Three electrons on a sphere around a monopole

Three electrons move on a continuous sphere of radius R = 0.5 bohr, pierced evenly by four flux quanta (all Landau levels, no Zeeman term). In units of R and ħ²/mR², and with kinetic momenta π, H = Σ½πᵢ² + ΣV over three pairs, with V = 0.5/r along the chord r. E is the lowest level with S = 1/2, L = 1.

Bounds are rounded outwards (lower ones down, upper ones up). Gaps come from the printed numbers.

Shells l = 2, 3, 4, 5, … have energies 1, 4, 8, 13, … This symmetry first occurs in the configuration (2)³, and has 1, 3, 3, 2, 1, 6, 1, … multiplets at kinetic energies 3, 6, 9, 10, 12, 13, 15, … So r ≤ 2 gives E ≥ 3 + 3 × 0.25 = 3.75.

In Legendre polynomials 1/r = ΣPₖ and r = 4/3 − (4/5)P₁ − (4/21)P₂ − (4/45)P₃ − (4/77)P₄ − … By exchange symmetry and angular momentum J, that state and the first of some other symmetries have these numbers of pairs.
pair | J | ⟨1/r⟩ = ⟨P₀⟩ + ⟨P₁⟩ + … | ⟨r⟩ | S = 1/2, L = 1 | S = 3/2, L = 1 | S = 3/2, L = 3 | S = 1/2, L = 3
(2)², antisymmetric | 1 | 1 − 5/9 + 1/7 + 0 − 1/189 = 110/189 | 520/297 | 7/10 | 8/5 | 3/5 | 6/5
(2)², antisymmetric | 3 | 1 + 0 − 8/49 − 5/196 − 1/1764 = 715/882 | 2210/1617 | 4/5 | 7/5 | 12/5 | 3/10
(2)², symmetric | 2 | 1 − 1/3 − 3/49 + 2/49 + 1/441 = 286/441 | 2600/1617 | 3/2 | 0 | 0 | 3/7
(2)², symmetric | 4 | 1 + 4/9 + 4/49 + 1/196 + 1/15876 ≈ 1.5312 | 0.96177 | 0 | 0 | 0 | 15/14
For S = 1/2, L = 1, first order is 3 + 0.5 × (0.4074 + 0.6485 + 0.9728), so E ≤ 4.015. Bazley's V ≥ Π(ΠV⁻¹Π)⁻¹Π, with Π projecting on this configuration, puts 1/⟨r⟩ for ⟨1/r⟩, giving 3 + 0.5 × (0.3998 + 0.5853 + 0.9329) ≈ 3.959. The untouched levels start at 6, so E ≥ 3.959.

Projecting V + c on all products under a kinetic cut leaves the others above cut − 3c. For example 1/(V + 10.6) ≈ 0.0903 − 0.00356P₁ − 0.00321P₂ − 0.00294P₃ − … Against Rayleigh–Ritz there, relative to the Coulomb shift 1.01:
cut | multiplets | c | lower | upper | gap | time
10 | 7 | 1.9 | 4.0078 | 4.0112 | 0.34% | 50 ms
16 | 17 | 3.9 | 4.0095 | 4.0108 | 0.13% | 0.14 s
24 | 39 | 6.6 | 4.01012 | 4.01052 | 0.040% | 0.37 s
36 | 84 | 10.6 | 4.01030 | 4.01047 | 0.017% | 2.2 s
At the last cut c = 0 would give 4.00924. Altogether 4.01030 ≤ E ≤ 4.01047. In the trial state's main configurations, the projected (and trial) state has weight 0.999 (0.999) in (2)³, and its pairs average P₁ ≈ −0.303 (−0.303), P₂ ≈ −0.044 (−0.044) and P₃ ≈ 0.018 (0.018).

The same method encloses those other symmetries' lowest levels.
symmetry | first in | first order | lowest level | against E
S = 3/2, L = 1 | (2)³ | 3 + 0.5 × (0.9312 + 1.1349) ≈ 4.033 | [4.02789, 4.02815] | 0.01742 to 0.01785 above
S = 3/2, L = 3 | (2)³ | 3 + 0.5 × (0.3492 + 1.9456) ≈ 4.147 | [4.13576, 4.13612] | 0.12529 to 0.12582 above
S = 1/2, L = 3 | (2)³ | 3 + 0.5 × (0.6984 + 0.2432 + 0.2779 + 1.6406) ≈ 4.430 | [4.344, 4.369] | 0.33353 to 0.35870 above